Which orbitals give the best lower bound from a few operators: 8 electrons in 6 orbitals of chlorocarbene with its C–Cl bond stretched to 2.35 Å

Chlorocarbene (CHCl, SMILES [CH]Cl), with its C–Cl bond stretched from 1.64 to 2.35 Å. It lies in the xy plane. We keep 8 electrons in 6 atom-centred combinations of RHF/6-31G orbitals, and freeze the other 16. They are 1 = sp(C), 2 = pz(Cl), 3 = p(Cl), 4 = p(C→Cl), 5 = p(Cl→C), 6 = pz(C).

Let a_p and b_p remove an up and a down electron from orbital p, and E_pq = a_p†a_q + b_p†b_q. Then H = Σ h_pq E_pq + ½ Σ (pq|rs) (E_pq E_rs − δ_qr E_ps) is defined by these rounded integrals, with h_pq = h_qp and (pq|rs) = (qp|rs) = (rs|pq). Any others are set to zero. That can drop small repulsion integrals, apart from their mean field, which we add to h. With that and the rounding, this H is only a model of the active space. Energies are in millihartree.
h11 = −2764, h22 = −3038, h33 = −3042, h44 = −2677, h55 = −3203, h66 = −2522, h13 = −16, h14 = −236, h15 = −20, h26 = −9, h34 = −5, h35 = −18, h45 = −110
(11|11) = 669, (11|22) = 207, (11|33) = 208, (11|44) = 561, (11|55) = 241, (11|66) = 564, (22|22) = 521, (22|33) = 464, (22|44) = 234, (22|55) = 474, (22|66) = 211, (33|33) = 523, (33|44) = 234, (33|55) = 475, (33|66) = 209, (44|44) = 628, (44|55) = 282, (44|66) = 552, (55|55) = 556, (55|66) = 244, (66|66) = 609
(14|14) = 88, (15|15) = 2, (16|16) = 94, (23|23) = 29, (25|25) = 33, (35|35) = 33, (45|45) = 6, (46|46) = 35
(11|14) = −7, (11|15) = 5, (11|26) = −6, (11|34) = 4, (11|35) = 6, (11|45) = −12, (22|14) = 30, (22|15) = −9, (22|26) = −3, (22|35) = 2, (33|13) = −2, (33|14) = 30, (33|15) = −9, (33|26) = −3, (33|35) = 3, (44|14) = 33, (44|15) = 6, (44|26) = −4, (44|45) = −7, (55|14) = 41, (55|15) = −9, (55|35) = 2, (55|45) = 4, (66|14) = 11, (66|15) = 5, (66|26) = −7, (66|45) = −10
(12|16) = −2, (13|14) = 2, (14|15) = −5, (14|26) = 2, (14|35) = 2, (14|45) = 8, (16|24) = 2, (16|25) = 5, (16|46) = 14, (16|56) = 2, (25|46) = 4, (25|56) = 2, (26|45) = 2

E₀ is the lowest energy of this finite-basis H for 8 electrons with total spin 0. ⟨H⟩ is linear in the moments γ_pq = ⟨E_pq⟩ and Γ(pq|rs) = ⟨E_pq E_rs⟩ − δ_qr γ_ps, the spin-free one- and two-electron reduced density matrices (RDMs). As H is real, we can take the state to be real, with γ_pq = γ_qp and Γ(pq|rs) = Γ(rs|pq) = Γ(qp|sr). Minimizing ⟨H⟩ over all values of the moments that meet a chosen set of necessary conditions is a semidefinite program, and gives a lower bound (the variational 2-RDM method, or bootstrap).

Our operators are the excitations E_pq, the triplet excitations M_pq = √6 b_p†a_q, the singlet pairs S_pq = b_q a_p + b_p a_q, the triplet pairs T_pq = √6 a_q a_p, the hole pairs S† and T†, and c_p = √2 a_p and c†. The square roots only clear fractions. Averaging a state over all directions of its spin leaves γ and Γ unchanged, so we always do so, for trial states too. Then γ and Γ determine the averages of our operators' products. Normal ordering gives
⟨S_pq†S_rs⟩ = Γ(pr|qs) + Γ(ps|qr)
⟨T_pq†T_rs⟩ = Γ(pr|qs) − Γ(ps|qr)
For holes, add 2δ_pq w_rs + 2δ_rs w_pq − δ_ps w_rq − δ_rq w_ps to each Γ(pq|rs), where w = δ − γ.

The N-representability conditions that we impose are:
- Sum rules, two for the number of electrons and one for the total spin: Σ γ_pp = 8, Σ_r Γ(pq|rr) = 7γ_pq and Σ_r Γ(pr|rq) = −2γ_pq.
- Box bounds: 0 ≤ γ_pp ≤ 2, 0 ≤ Γ(pp|qq) ≤ 4, and any other γ is within ±1 and Γ within ±2.
- ⟨A†A⟩ ≥ 0 for each single operator A above.
- The square O†O has ⟨O†O⟩ ≥ 0 for every real combination O of the operators in a chosen basis, so that their moment matrix ⟨A†B⟩ is positive semidefinite. It has a block for each type of operator, and the constant 1 counts as type E. Complete blocks give the P (S, T), Q (S†, T†) and G (E, M) conditions.

This H is small enough to diagonalize, so we do that first. To make a trial state, we take the main kets of the exact lowest state, and optimize and round their amplitudes. This trial state, which we don't normalize, gives an upper bound. In its kets, pq creates the singlet pair a_p†b_q† + a_q†b_p†, and pp creates a_p†b_p†.
ψ = 100|11 22 33 55⟩ + 99|11 22 33 45⟩ + 36|11 22 33 44⟩ + 36|11 26 33 55⟩ − 18|22 33 45 66⟩ − 18|22 33 55 66⟩ + 13|11 26 33 45⟩ − 13|22 33 44 55⟩ − 8|15 22 33 44⟩ − 7|22 33 44 66⟩ − 5|26 33 44 55⟩ + 3|11 26 33 44⟩ + 3|11 33 55 66⟩ − 3|14 22 33 55⟩ + 3|14 26 33 55⟩ − 2|15 26 33 44⟩ − |15 22 33 66⟩
Its energy is U ≈ −14034.543, and its correlation energy, counted from the determinant of its most occupied natural orbitals, is 59. The orbitals hold 1.92, 1.90, 2.00, 0.69, 1.33 and 0.15 electrons, each rounded separately. By the gap we mean U minus the lower bound, and by a gain or loss a rise or fall of the lower bound. We also solve with complete blocks beforehand, and use that bound and E₀ to judge our progress and decide when to stop.

We start with these operators in the basis:
Complete blocks: E, M, S, T
The bound is then −14058.16.

A complete block is the same condition in any orbitals, but a few operators are not, and nor are the box bounds. We add up to 9 operators in these orbitals, and then start again in localized orbitals that span the same space. To set that budget, we made a first run in each set of orbitals, not shown here. Each could go past 9 operators while its gap was still large, but had to stop once it had 21 or more. They added 9 and 10 respectively. We took the smallest number, but at least 9. At each step we look for single operators or small groups that would rule out the current minimizer, and shortlist them, mainly by cheap estimates that use ψ. We try each candidate by solving again, and keep the one that raises the bound most per operator. Those that we show or work through are picked afterwards: the winner, and a sample that favours large gains and violations. Choices are made before rounding, and ties or very near ties are broken arbitrarily. Gains, losses and computed bounds follow from the rounded gaps, so a very small gain or loss shows as zero. Moments, matrix entries, weights and other diagnostics are each rounded from unrounded values, so they can disagree in the last digits, or show as zero when small. Numbers are computed in floating point unless they are called proved. Proved bounds are rounded outwards, and the windows between them come from the printed numbers, as do percentages. By the minimizer we mean the optimal moments, taken near their analytic centre if they aren't unique.

The dual solution is a certificate: it writes ⟨H⟩ as the bound plus nonnegative terms, such as weighted squares. A term's slack is its value in ψ, so the slacks add up to the gap and show where the bound, or ψ, falls short. In a tight certificate, an operator's square can therefore have a large weight only if the operator nearly annihilates ψ. A certificate's split into squares isn't unique, so squares that we quote in different places can come from different splits. If a square averages to −v at the minimizer, forcing it up to zero should raise the bound by about kv²/2, where k is its stiffness. A new operator often gains more than that, since it allows other squares too. One extra solve gives the stiffness of every square: 1/k = gᵀ(∇²Φ)⁻¹g, where g is the gradient of that average with respect to the independent moments, and Φ = −μ Σ log det is the interior-point solver's barrier, summed over the blocks and scalar inequalities, at the central path's point with μ = gap/200.

Step 1. The gap is 23.62. We try 12 candidates, and show 6.
Terms with most slack, taking at most one from each block: the square of E11 + 0.83 E66 + 0.64 E44 − 2.14 + … with weight 253 has 7; the square of S44 − 0.68 S45 + 0.67 S66 + 0.38 S55 + … with weight 15 has 2.7; the square of M14 + 0.49 M44 − 0.45 M41 + 0.43 M55 + … with weight 13 has 2.3.
(a) The minimizer has Γ(33|45) = 1.47 (1.67 in ψ; coefficient 0 in ⟨H⟩) and γ55 = 1.40 (1.33 in ψ). For A = T35† and B = T34†,
⟨A†A⟩ = 6 − 3γ33 − 3γ55 + Γ(33|55) − Γ(35|53) = 0
⟨A†B⟩ = −3γ45 + Γ(33|45) − Γ(34|53) = −0.077, ⟨B†B⟩ = 6 − 3γ33 − 3γ44 + Γ(33|44) − Γ(34|43) = 0.05
So O = A + 0.7B has ⟨O†O⟩ = −0.083, against 0 in ψ.
Adding T34† and T35† would give the enlarged matrix the lowest eigenvalue −0.056, whose eigenvector's square has stiffness 240, which suggests a gain of 0.38. They gain 0.66.
(b) The minimizer has Γ(35|35) = −0.08 (0.00 in ψ; coefficient 33 in ⟨H⟩, counting every term with this moment), γ55 = 1.40 (1.33 in ψ), Γ(25|25) = −0.06 (0.00 in ψ; coefficient 33 in ⟨H⟩), γ22 = 1.85, γ33 = 1.96, Γ(22|22) = 1.70, Γ(23|23) = −0.04, Γ(33|33) = 1.92 and Γ(55|55) = 0.84. For O = S33† + 0.9 S22† + 0.9 S55†,
⟨O†O⟩ = [4 − 4γ33 + 2Γ(33|33)] + 0.81[4 − 4γ22 + 2Γ(22|22)] + 0.81[4 − 4γ55 + 2Γ(55|55)] + 3.6Γ(23|23) + 3.6Γ(35|35) + 3.24Γ(25|25) = 0.00 + 0.00 + 0.06 − 0.14 − 0.29 − 0.19 = −0.56, against 0.12 in ψ.
Adding S22†, S33† and S55† would give eigenvalue −0.22 and stiffness 130, so we expect 3.1. They gain 3.88.
Gains from other candidates: S11†, S33† and S55† → 1.64; S22† and S33† → 1.06; S33† and S55† → 1.50; T24† and T25† → 0.18.
We keep S22†, S33† and S55†.

Step 2. The gap is 19.74. We try 16 candidates, and show 8.
The off-diagonal moments that lower the minimizer's energy most, relative to ψ, are Γ(14|14) = −0.26 (−0.09 in ψ; coefficient 88 in ⟨H⟩), Γ(16|16) = −0.37 (−0.32 in ψ; coefficient 94 in ⟨H⟩), γ14 = 0.052 (0.044 in ψ; coefficient −472 in ⟨H⟩) and Γ(16|61) = −0.13 (−0.09 in ψ; coefficient 94 in ⟨H⟩).
add | lowest eigenvector of the enlarged matrix | eigenvalue −v | eigenvector's square in ψ | k | kv²/2 | gain
S11† | 0.7 S55† + 0.6 S11† + 0.2 S33† + 0.06 S22† | −0.078 | 0.088 | 60 | 0.18 | 0.24
S11†, S44†, S66† | 0.9 S11† + 0.4 S55† + 0.2 S44† + 0.2 S66† + … | −0.19 | 0.061 | 110 | 2.0 | 8.49
S11†, S66† | 0.8 S11† + 0.6 S55† + 0.2 S66† + 0.1 S33† + … | −0.15 | 0.020 | 67 | 0.75 | 1.20
S14† | 0.9 S22† + 0.4 S14† + 0.2 S55† − 0.1 S33† | −0.014 | 0.014 | 220 | 0.02 | 0.06
S34† | 0.6 S22† − 0.6 S33† − 0.5 S34† + … | −0.0058 | 0.00041 | 320 | 0.01 | 0.03
S35† | 0.7 S35† − 0.6 S22† + 0.3 S33† − 0.2 S55† | −0.019 | 0.0050 | 150 | 0.03 | 0.11
T24†, T25† | 0.9 T25† + 0.4 T24† | −0.026 | 0.0012 | 530 | 0.18 | 0.28
T24†, T25†, T46† | 0.8 T25† + 0.6 T24† − 0.1 T46† | −0.061 | 0.015 | 360 | 0.67 | 1.14
We keep S11†, S44† and S66†. To see why S11† and S66† go together, note that S11†|22 33 45 66⟩ = S66†|11 22 33 45⟩. These kets have amplitudes −18 and 99 in ψ, so they cancel in S11† + 0.18 S66†. Its square averages to 0.026 in ψ, against 0.14 for S11† alone. The new certificate has S66† in the square of S11† + 0.24 S44† + 0.2 S66† + …, with weight 87, and its cross terms with S66† supply 69 of the coefficient 94 of Γ(16|16) in ⟨H⟩.

Step 3. The gap is 11.25. We try 12 candidates, and show 6.
Terms with most slack: the square of E11 + 0.98 E66 + 0.68 E44 − 1.67 + … with weight 147 has 3.6; the square of S11† + 0.23 S44† + 0.2 S66† + 0.16 S33† + … with weight 82 has 2.0.
Off the diagonal, the energy is lowered most by Γ(14|14) = −0.19 (−0.09 in ψ; coefficient 88 in ⟨H⟩), γ14 = 0.056 (0.044 in ψ; coefficient −472 in ⟨H⟩), Γ(16|61) = −0.14 (−0.09 in ψ; coefficient 94 in ⟨H⟩) and Γ(14|44) = 0.020 (0.048 in ψ; coefficient 66 in ⟨H⟩).
add | eigenvector | −v | in ψ | k | kv²/2 | gain
S14† | 0.8 S11† + 0.5 S14† + 0.2 S44† + 0.2 S22† + … | −0.025 | 0.029 | 880 | 0.28 | 0.71
S15† | 0.6 S11† + 0.5 S15† + 0.5 S55† + 0.3 S22† + … | −0.034 | 0.035 | 620 | 0.36 | 0.78
S26† | 0.9 S22† + 0.3 S26† + 0.2 S11† + 0.1 S66† + … | −0.0052 | 0.0041 | 1900 | 0.03 | 0.10
S45† | 0.7 S55† + 0.4 S45† + 0.4 S11† + 0.3 S44† + … | −0.034 | 0.0074 | 690 | 0.40 | 0.65
T15†, T45† | 0.9 T45† + 0.5 T15† | −0.047 | 0.014 | 700 | 0.77 | 0.79
T24†, T25†, T46† | 0.8 T25† + 0.6 T24† − 0.1 T46† | −0.038 | 0.012 | 660 | 0.48 | 0.74
We keep S15†, which puts a singlet pair into sp(C) and p(Cl→C). Since S15† puts an electron into the nearly full sp(C), it nearly annihilates ψ, and its square averages to only 0.029 there. The new certificate has S15† in the square of S11† + 0.33 S15† + 0.22 S55† + 0.15 S44† + …, with weight 55, and its cross terms with S15† supply 11 of the coefficient 16 of Γ(14|54) in ⟨H⟩.

Step 4. The gap is 10.47. We try 12 candidates, and show 9.
(a) The minimizer has γ55 = 1.38 (1.33 in ψ) and γ26 = 0.42 (0.36 in ψ; coefficient −18 in ⟨H⟩). For A = T25† and B = T56†,
⟨A†A⟩ = 6 − 3γ22 − 3γ55 + Γ(22|55) − Γ(25|52) = 0.024
⟨A†B⟩ = 3γ26 + Γ(25|56) − Γ(26|55) = 0.244, ⟨B†B⟩ = 6 − 3γ55 − 3γ66 + Γ(55|66) − Γ(56|65) = 1.75
So O = A − 0.14B has ⟨O†O⟩ = −0.010, against 0.0016 in ψ.
Adding T25† and T56† would give eigenvalue −0.010 and stiffness 2300, so we expect 0.12. They gain 0.19.
(b) The minimizer has γ55 = 1.38 (1.33 in ψ) and γ14 = 0.062 (0.044 in ψ; coefficient −472 in ⟨H⟩). For A = T45† and B = T15†,
⟨A†A⟩ = 6 − 3γ44 − 3γ55 + Γ(44|55) − Γ(45|54) = 0
⟨A†B⟩ = −3γ14 + Γ(14|55) − Γ(15|54) = −0.075, ⟨B†B⟩ = 6 − 3γ11 − 3γ55 + Γ(11|55) − Γ(15|51) = 0.09
So O = A + 0.6B has ⟨O†O⟩ = −0.058, against 0.019 in ψ.
Adding T15† and T45† would give eigenvalue −0.043 and stiffness 750, so we expect 0.69. They gain 0.84.
(c) The minimizer has γ55 = 1.38 (1.33 in ψ). For A = S55† and B = S45†,
⟨A†A⟩ = 4 − 4γ55 + 2Γ(55|55) = 0.109
⟨A†B⟩ = −2γ45 + 2Γ(45|55) = −0.376, ⟨B†B⟩ = 2 − γ44 − γ55 + Γ(44|55) + Γ(45|54) = 1.10
So O = A + 0.3B has ⟨O†O⟩ = −0.018, against 0.0049 in ψ.
Adding S45† would give eigenvalue −0.030 and stiffness 930, so we expect 0.42. It gains 0.71.
Gains from other candidates: S14† → 0.57; S35† → 0.09; T14† and T45† → 0.13; T24† and T25† → 0.31; T24† and T56† → 0.11; T34† and T45† → 0.17.
We keep S45†, which puts a singlet pair into p(C→Cl) and p(Cl→C). The operator S45† + 0.7 S44† puts an electron into the bonding combination of p(Cl→C) and p(C→Cl), φ5 + 0.7φ4 (where φ_p is orbital p), which already holds 1.91 electrons. So its square averages to only 0.13 in ψ, against 1.2 for S45† alone. The new certificate has S45† in the square of S55† + 0.48 S45† + 0.17 S15† + 0.15 S44† + …, with weight 34, and its cross terms with S45† supply −77 of the coefficient −220 of γ45 in ⟨H⟩.

Step 5. The gap is 9.76. We try 5 candidates.
add | eigenvector | −v | in ψ | k | kv²/2 | gain
S13† | 0.7 S13† + 0.6 S55† + 0.3 S45† + 0.3 S11† + … | −0.011 | 0.0026 | 200 | 0.01 | 0.03
S14† | 0.7 S11† + 0.5 S14† + 0.3 S44† + 0.3 S45† + … | −0.021 | 0.020 | 1300 | 0.29 | 0.73
S26† | 0.8 S22† − 0.4 S55† + 0.2 S26† − 0.2 S45† + … | −0.0049 | 0.0030 | 2200 | 0.03 | 0.07
S34† | 0.7 S34† − 0.5 S22† − 0.4 S55† − 0.2 S11† + … | −0.0076 | 0.0039 | 660 | 0.02 | 0.09
S35† | 0.7 S35† − 0.5 S11† − 0.3 S22† − 0.2 S55† + … | −0.019 | 0.0067 | 190 | 0.03 | 0.13
We keep S14†, which puts a singlet pair into sp(C) and p(C→Cl).

With 9 operators added, the bound is −14043.57 and the gap is 9.03.

The sum-of-squares certificate for the conditions that we chose, rounded to rational numbers and verified in exact arithmetic, proves E₀ ≥ −14043.58. These are some of its main squares:
weight | operator | slack
164 | E11 + 0.99 E66 + 0.81 E44 − 1.91 + … | 3.1
99 | S11† + 0.25 S44† + 0.21 S14† + 0.19 S66† + … | 1.4
47 | M11 + 0.3 M51 − 0.27 M66 − 0.21 M44 + … | 0.5

With the trial state, we have proved −14043.58 ≤ E₀ ≤ −14034.54, a window of 9.04, or 15% of ψ's correlation energy. Our earlier diagonalization gave E₀ ≈ −14034.95, so the lower bound is off by 8.63 and the upper by 0.41.

Now take localized orbitals. In terms of the first set of orbitals χ, they are:
1 = sp(C) ≈ χ1
2 = pz(Cl) ≈ 0.99χ2 + 0.14χ6
3 = p(Cl) ≈ χ3
4 = σ(C–Cl) ≈ 0.55χ4 + 0.83χ5
5 = σ*(C–Cl) ≈ 0.83χ4 − 0.55χ5
6 = pz(C) ≈ −0.14χ2 + 0.99χ6
The integrals are rounded afresh, so E₀ may change a little:
h11 = −2765, h22 = −3029, h33 = −3039, h44 = −3138, h55 = −2740, h66 = −2529, h13 = −15, h14 = −148, h15 = −185, h26 = 63, h34 = −18, h35 = 2, h45 = 202
(11|11) = 669, (11|22) = 212, (11|33) = 208, (11|44) = 326, (11|55) = 475, (11|66) = 559, (22|22) = 508, (22|33) = 459, (22|44) = 398, (22|55) = 310, (22|66) = 223, (33|33) = 523, (33|44) = 400, (33|55) = 308, (33|66) = 215, (44|44) = 454, (44|55) = 404, (44|66) = 330, (55|55) = 487, (55|66) = 466, (66|66) = 599
(14|14) = 23, (15|15) = 66, (16|16) = 93, (23|23) = 28, (24|24) = 24, (25|25) = 10, (26|26) = 13, (34|34) = 24, (35|35) = 11, (45|45) = 128, (46|46) = 10, (56|56) = 25
(11|15) = −8, (11|26) = 42, (11|34) = 7, (11|45) = 142, (22|14) = 9, (22|15) = 30, (22|26) = −43, (22|34) = 2, (22|45) = −107, (33|13) = −2, (33|14) = 9, (33|15) = 30, (33|26) = −37, (33|34) = 2, (33|45) = −112, (44|14) = 22, (44|15) = 40, (44|26) = −10, (44|45) = −41, (55|14) = 16, (55|15) = 23, (55|26) = 17, (55|45) = 73, (66|14) = 10, (66|15) = 6, (66|26) = 45, (66|45) = 133
(12|16) = 11, (12|46) = 2, (12|56) = 2, (13|15) = 2, (14|15) = 38, (14|34) = 2, (14|45) = 5, (15|26) = −2, (15|45) = −5, (16|24) = 7, (16|46) = 8, (16|56) = 10, (23|36) = −4, (24|25) = −14, (24|46) = 2, (24|56) = 7, (25|46) = 3, (26|45) = 33, (34|35) = −15, (46|56) = 15

As before, we first diagonalize H, solve with complete blocks, and make a trial state:
ψ = 200|11 22 33 44⟩ − 39|11 22 33 55⟩ − 35|22 33 44 66⟩ − 16|22 33 44 55⟩ + 14|11 26 33 44⟩ − 12|11 26 33 45⟩ − 9|14 22 33 55⟩ + 8|11 22 33 45⟩ + 7|22 33 55 66⟩ + 6|11 26 33 55⟩ − 4|11 33 44 66⟩ + 3|15 22 33 44⟩ + 3|15 26 33 44⟩ − 3|26 33 44 55⟩ + 2|11 33 45 66⟩ − 2|14 22 33 66⟩ − 2|22 33 45 66⟩ + |14 26 33 55⟩
Its energy is U ≈ −14028.910, and its correlation energy, counted from its first ket, is 55. The orbitals hold 1.92, 1.97, 2.00, 1.91, 0.11 and 0.08 electrons, each rounded separately.

With the same starting basis, the bound is −14052.77.

Step 1. The gap is 23.86. We try 12 candidates, and show 6.
Slack in each block or other part of the certificate, leaving out any that rounds to zero: single operators 0.6, E 15.0, M 5.4, S 2.9.
Terms with most slack: the square of E11 + 0.81 E66 + 0.62 E45 − 2.18 + … with weight 235 has 6; the square of S55 + 0.72 S66 + 0.35 S11 + 0.26 S45 + … with weight 18 has 2.8.
add | eigenvector | −v | in ψ | k | kv²/2 | gain
S11†, S55†, S66† | S11† + 0.2 S66† + 0.2 S55† | −0.17 | 0.045 | 210 | 3.0 | 5.26
S11†, S66† | S11† + 0.2 S66† | −0.059 | 0.035 | 210 | 0.37 | 0.66
S22†, S26† | 0.9 S22† − 0.5 S26† | −0.043 | 0.0042 | 410 | 0.38 | 0.77
S22†, S33†, S44† | 0.6 S22† + 0.6 S33† + 0.4 S44† | −0.16 | 0.030 | 94 | 1.2 | 1.91
T12†, T24†, T56† | 0.9 T24† + 0.4 T12† − 0.08 T56† | −0.052 | 0.0092 | 190 | 0.26 | 0.82
T24†, T56† | T24† − 0.08 T56† | −0.033 | 0.010 | 600 | 0.33 | 0.67
We keep S11†, S55† and S66†. Note that S11†|22 33 44 66⟩ = S66†|11 22 33 44⟩. These kets have amplitudes −35 and 200 in ψ, so they cancel in S11† + 0.17 S66†. Its square averages to 0.026 in ψ, against 0.14 for S11† alone. The new certificate has S66† in the square of S11† + 0.2 S66† + 0.15 S55†, with weight 62, and its cross terms with S66† supply 50 of the coefficient 93 of Γ(16|16) in ⟨H⟩.

Step 2. The gap is 18.60. We try 15 candidates.
As a check, we then solve for each operator not yet in block S†, with these gains: S12† → 0.00; S13† → 0.01; S14† → 0.86; S15† → 0.70; S16† → 0.00; S22† → 0.54; S23† → 0.00; S24† → 0.00; S25† → 0.00; S26† → 0.13; S33† → 0.19; S34† → 0.04; S35† → 0.05; S36† → 0.00; S44† → 0.48; S45† → 2.78; S46† → 0.00; S56† → 0.00.
The best of these is also the best of our candidates. We keep S45†, which puts a singlet pair into σ(C–Cl) and σ*(C–Cl). Since S45† puts an electron into the nearly full σ(C–Cl), it nearly annihilates ψ, and its square averages to only 0.033 there. The new certificate has S45† in the square of S11† + 0.22 S45† + 0.2 S66† + 0.15 S55†, with weight 82, and its cross terms with S45† supply 72 of the coefficient 76 of Γ(14|15) in ⟨H⟩.

Step 3. The gap is 15.82. We try 14 candidates, and show 9.
Slack by part: single operators 0.5, E 8.7, M 4.0, S 0.7, S† 1.9.
Terms with most slack: the square of E11 + 0.95 E66 + 0.76 E45 − 2.51 + … with weight 231 has 3.6; the square of S11† + 0.22 S45† + 0.2 S66† + 0.15 S55† with weight 82 has 1.9.
(a) The minimizer has Γ(22|22) = 1.84 (1.95 in ψ) and Γ(34|34) = −0.04 (0.00 in ψ; coefficient 24 in ⟨H⟩). For A = S33†, B = S44†, C = S22† and D = S55†,
⟨A†A⟩ = 4 − 4γ33 + 2Γ(33|33) = 0
⟨A†B⟩ = 2Γ(34|34) = −0.08, ⟨B†B⟩ = 4 − 4γ44 + 2Γ(44|44) = 0.12
⟨A†C⟩ = 2Γ(23|23) = −0.07, ⟨B†C⟩ = 2Γ(24|24) = −0.06, ⟨C†C⟩ = 4 − 4γ22 + 2Γ(22|22) = 0
⟨A†D⟩ = 2Γ(35|35) = −0.15, ⟨B†D⟩ = 2Γ(45|45) = −0.69, ⟨C†D⟩ = 2Γ(25|25) = −0.12, ⟨D†D⟩ = 4 − 4γ55 + 2Γ(55|55) = 3.59
So O = A + B + 0.9C + 0.2D has ⟨O†O⟩ = −0.51, against 0.016 in ψ.
Adding S22†, S33† and S44† would give eigenvalue −0.26 and stiffness 45, so we expect 1.5. They gain 4.28, and separately they gain 0.72, 0.39 and 1.24.
(b) The minimizer has Γ(34|34) = −0.039 (0.00 in ψ; coefficient 24 in ⟨H⟩), Γ(44|44) = 1.836 (1.89 in ψ), Γ(33|33) = 1.956 (2.00 in ψ), γ33 = 1.978, γ44 = 1.888, γ55 = 0.17, Γ(35|35) = −0.07, Γ(45|45) = −0.35 and Γ(55|55) = 0.13. For O = S33† + S44† + 0.2 S55†,
⟨O†O⟩ = [4 − 4γ33 + 2Γ(33|33)] + [4 − 4γ44 + 2Γ(44|44)] + 0.04[4 − 4γ55 + 2Γ(55|55)] + 4Γ(34|34) + 0.8Γ(35|35) + 0.8Γ(45|45) = 0.00 + 0.12 + 0.14 − 0.16 − 0.06 − 0.28 = −0.24, against 0.014 in ψ.
Adding S33† and S44† would give eigenvalue −0.19 and stiffness 47, so we expect 0.85. They gain 2.37, and separately they gain 0.39 and 1.24.
Gains from other candidates: S14† → 0.91; S22† and S44† → 2.50; S33† → 0.39; S34† → 0.10; S35† → 0.06; S44† → 1.24; T24† and T56† → 0.62.
We keep S22†, S33† and S44†. Note that S44†|11 22 33 55⟩ = S55†|11 22 33 44⟩. These kets have amplitudes −39 and 200 in ψ, so they cancel in S44† + 0.2 S55†. Its square averages to 0.014 in ψ, against 0.15 for S44† alone. The new certificate has S44† in the square of S44† − 0.45 S45† + 0.34 S22† + 0.23 S55† + …, with weight 23, and its cross terms with S44† supply 21 of the coefficient 128 of Γ(45|45) in ⟨H⟩.

Step 4. The gap is 11.54. We try 12 candidates, and show 8.
Slack by part: single operators 0.6, E 6.3, M 2.5, S 0.4, S† 1.7.
(a) The minimizer has Γ(11|11) = 1.86 (1.92 in ψ) and Γ(15|15) = −0.26 (−0.15 in ψ; coefficient 66 in ⟨H⟩). For A = S11†, B = S14†, C = S66† and D = S55†,
⟨A†A⟩ = 4 − 4γ11 + 2Γ(11|11) = 0.218
⟨A†B⟩ = −2γ14 + 2Γ(11|14) = −0.046, ⟨B†B⟩ = 2 − γ11 − γ44 + Γ(11|44) + Γ(14|41) = 0.057
⟨A†C⟩ = 2Γ(16|16) = −0.699, ⟨B†C⟩ = 2Γ(16|46) = −0.07, ⟨C†C⟩ = 4 − 4γ66 + 2Γ(66|66) = 3.53
⟨A†D⟩ = 2Γ(15|15) = −0.53, ⟨B†D⟩ = 2Γ(15|45) = 0.05, ⟨C†D⟩ = 2Γ(56|56) = 0.08, ⟨D†D⟩ = 4 − 4γ55 + 2Γ(55|55) = 3.60
So O = A + 0.6B + 0.2C + 0.1D has ⟨O†O⟩ = −0.033, against 0.017 in ψ.
Adding S14† would give eigenvalue −0.035 and stiffness 1200, so we expect 0.74. It gains 1.29.
(b) The minimizer has Γ(22|22) = 1.84 (1.95 in ψ) and Γ(22|26) = 0.22 (0.11 in ψ; coefficient −86 in ⟨H⟩). For A = S22† and B = S26†,
⟨A†A⟩ = 4 − 4γ22 + 2Γ(22|22) = 0.008
⟨A†B⟩ = −2γ26 + 2Γ(22|26) = 0.055, ⟨B†B⟩ = 2 − γ22 − γ66 + Γ(22|66) + Γ(26|62) = 0.14
So O = A − 0.4B has ⟨O†O⟩ = −0.014, against 0.0026 in ψ.
Adding S26† would give eigenvalue −0.026 and stiffness 610, so we expect 0.21. It gains 0.58.
(c) The minimizer has Γ(22|44) = 3.63 (3.78 in ψ) and Γ(24|42) = −1.81 (−1.89 in ψ; coefficient 24 in ⟨H⟩). For A = T24† and B = T56†,
⟨A†A⟩ = 6 − 3γ22 − 3γ44 + Γ(22|44) − Γ(24|42) = 0
⟨A†B⟩ = Γ(25|46) − Γ(26|45) = 0.43, ⟨B†B⟩ = 6 − 3γ55 − 3γ66 + Γ(55|66) − Γ(56|65) = 5.20
So O = A − 0.1B has ⟨O†O⟩ = −0.034, against 0.017 in ψ.
Adding T24† and T56† would give eigenvalue −0.035 and stiffness 1300, so we expect 0.80. They gain 0.93.
Gains from other candidates: S13† → 0.04; S35† → 0.04; T15† and T45† → 0.45; T24† and T25† → 0.45; T35† and T45† → 0.18.
We keep S14†, which puts a singlet pair into sp(C) and σ(C–Cl).

Step 5. The gap is 10.25. We try 5 candidates, and show 4.
Terms with most slack: the square of E11 + 0.96 E66 + 0.82 E45 − 2.25 + … with weight 190 has 2.9; the square of S11† + 0.24 S14† + 0.21 S22† + 0.2 S66† + … with weight 82 has 1.5; the square of M11 + 0.43 M41 + 0.34 M26 − 0.22 M45 + … with weight 31 has 0.9.
(a) The minimizer has Γ(22|22) = 1.84 (1.95 in ψ) and Γ(22|26) = 0.21 (0.11 in ψ; coefficient −86 in ⟨H⟩). For A = S22† and B = S26†,
⟨A†A⟩ = 4 − 4γ22 + 2Γ(22|22) = 0.007
⟨A†B⟩ = −2γ26 + 2Γ(22|26) = 0.054, ⟨B†B⟩ = 2 − γ22 − γ66 + Γ(22|66) + Γ(26|62) = 0.13
So O = A − 0.4B has ⟨O†O⟩ = −0.015, against 0.0026 in ψ.
Adding S26† would give eigenvalue −0.029 and stiffness 580, so we expect 0.24. It gains 0.71.
(b) The minimizer has Γ(11|11) = 1.86 (1.92 in ψ) and Γ(15|15) = −0.25 (−0.15 in ψ; coefficient 66 in ⟨H⟩). For A = S34†, B = S11†, C = S66† and D = S55†,
⟨A†A⟩ = 2 − γ33 − γ44 + Γ(33|44) + Γ(34|43) = 0
⟨A†B⟩ = 2Γ(13|14) = 0.018, ⟨B†B⟩ = 4 − 4γ11 + 2Γ(11|11) = 0.211
⟨A†C⟩ = 2Γ(36|46) = 0.002, ⟨B†C⟩ = 2Γ(16|16) = −0.696, ⟨C†C⟩ = 4 − 4γ66 + 2Γ(66|66) = 3.53
⟨A†D⟩ = 2Γ(35|45) = 0.004, ⟨B†D⟩ = 2Γ(15|15) = −0.51, ⟨C†D⟩ = 2Γ(56|56) = 0.10, ⟨D†D⟩ = 4 − 4γ55 + 2Γ(55|55) = 3.59
So O = A − 0.8B − 0.15C − 0.1D has ⟨O†O⟩ = −0.025, against 0.0088 in ψ.
Adding S34† would give eigenvalue −0.020 and stiffness 160, so we expect 0.03. It gains 0.08.
Gains from other candidates: S13† → 0.07; S35† → 0.03.
We keep S26†, which puts a singlet pair into pz(Cl) and pz(C). The new certificate has S26† in the square of S22† − 0.63 S11† − 0.49 S45† − 0.26 S26† + …, with weight 35, and its cross terms with S26† supply −37 of the coefficient −86 of Γ(22|26) in ⟨H⟩.

With 9 operators added, the bound is −14038.45 and the gap is 9.54.

The sum-of-squares certificate for the conditions that we chose, rounded to rational numbers and verified in exact arithmetic, proves E₀ ≥ −14038.46. These are some of its main squares:
weight | operator | slack
199 | E11 + 0.97 E66 + 0.86 E45 − 2.39 + … | 2.7
95 | S11† + 0.25 S14† + 0.23 S45† + 0.19 S66† + … | 1.4
23 | M55 − 0.81 M45 + 0.63 M44 + 0.38 M66 + … | 0.3
The sum M44 + M55 is √6 times the spin-lowering operator of σ(C–Cl) and σ*(C–Cl) together, whose spins largely cancel: its square averages to 0.015 in ψ, against 0.052 for M55 alone.

With the trial state, we have proved −14038.46 ≤ E₀ ≤ −14028.91, a window of 9.55, or 17% of ψ's correlation energy. Our earlier diagonalization gave E₀ ≈ −14029.31, so the lower bound is off by 9.15 and the upper by 0.40.

Each set of orbitals has its own trial state, and complete blocks would leave them gaps of 2.864 and 2.756. So to compare them, we give how far each gap is above that:
operators added, at most | atom-centred orbitals | localized orbitals
0 | 20.76 | 21.10
2 | 20.76 | 21.10
4 | 16.88 | 13.06
5 | 16.88 | 13.06
7 | 7.61 | 8.78
9 | 6.17 | 6.78